A one-dimensional cluster ABC with contact forces

The real line holds one particle A of mass 2, one particle B of mass 2 and one particle C of mass 1. H = Σpᵢ²/2mᵢ + Σgᵢⱼδ(xᵢ − xⱼ) over three pairs (ħ = 1), where g(AB) = −4, g(AC) = −2 and g(BC) = −3. Is ABC stable, and where is the bottom E of its spectrum?

Decimal bounds, including those on the margin of stability, are rounded outwards (lower ones down, upper ones up). Percentages come from the printed bounds.

A pair of reduced mass μ has the cusp exp(−κ|x|), with κ = −μg: κ(AB) = 4 × 1 = 4, κ(AC) = 2 × 2/3 = 4/3 and κ(BC) = 3 × 2/3 = 2. So AB is bound at −½ × 4 × 4 = −8, AC is bound at −½ × 4/3 × 2 = −4/3 and BC is bound at −½ × 2 × 3 = −3.

Hall–Post: the internal kinetic energy is the sum of the pairs' relative ones with weights (mᵢ + mⱼ)/5, and each weight divides that pair's energy. That gives E ≥ −8/(4/5) − (4/3)/(3/5) − 3/(3/5) = −155/9 ≥ −17.2223.

Barta: E is at least the least Hψ/ψ of any positive ψ. The product ψ of the three cusps cancels every δ, and decays in each gap at the rate a = Σκ of the pairs spanning it. With vᵢ = −∂ᵢ ln ψ/mᵢ, the three orderings up to reflection have
ordering | a | v | Hψ/ψ = −Σ½mv² | probability
ABC | 16/3, 10/3 | −8/3, 1, 10/3 | −64/9 − 1 − 50/9 = −41/3 | 9/22
ACB | 16/3, 6 | −8/3, −2/3, 3 | −64/9 − 2/9 − 9 = −49/3 | 5/22
BAC | 6, 10/3 | −3, 4/3, 10/3 | −9 − 16/9 − 50/9 = −49/3 | 4/11
The least value, in ACB and BAC, proves E ≥ −49/3 ≥ −16.3334. The probabilities go as 1/Πa, and averaging gives E ≤ −503/33 ≤ −15.2424.

The v need not be a gradient. Squaring ∂ᵢ + mᵢvᵢ proves E ≥ −max Σ½mv² whenever the separation speeds of two neighbours, before and after their exchange, add up to at least −2g: 8 for AB, 4 for AC and 6 for BC. The optimum rounds to this, with v reversed and negated in mirror images.
ordering | v | Σ½mv²
ABC | −2.81, 1.04, 3.55 | 15.27895
ACB | −2.59, −0.6, 2.89 | 15.2402
BAC | −2.89, 1.26, 3.27 | 15.28615
In ABC, for instance, AB has 3.85 + 4.15 = 8 with BAC and BC has 2.51 + 3.49 = 6 with ACB. Hence E ≥ −15.28615.

For an upper bound, let the rate in a gap depend freely on the two groups that it separates: a = 5.4 for A–BC, 5.9 for B–AC and 3.4 for C–AB.
ordering | probability | v | Σ½mv² | contacts Σga
ABC | 0.4014 | −2.7, 1, 3.4 | 14.07 | −21.6 − 10.2 = −31.8
ACB | 0.2313 | −2.7, −0.5, 2.95 | 16.12 | −10.8 − 17.7 = −28.5
BAC | 0.3673 | −2.95, 1.25, 3.4 | 16.05 | −23.6 − 6.8 = −30.4
The unrounded entries give E ≤ −15.2533, and sums of 3, 8 and 24 such functions give −15.2566, −15.2598 and −15.2607 (0.28 s).

Against E ≤ −15.2607, relative gaps are 13% for Hall–Post, 7.0% for Barta and 0.077% for the unrounded v, whose bound is −15.2725 (5 ms). Uncertified, the optimum's multipliers (and the trial state) give probability 0.387 (0.395) to ABC, 0.376 (0.372) to BAC and 0.237 (0.233) to ACB, while ⟨δ⟩ is 4.35 (4.34) for AB, 2.46 (2.48) for AC and 2.74 (2.73) for BC.

Thresholds are −8 for C + AB, −3 for A + BC and −4/3 for B + AC. So ABC is stable, by at least 7.2607 and at most 7.2725, against C + AB.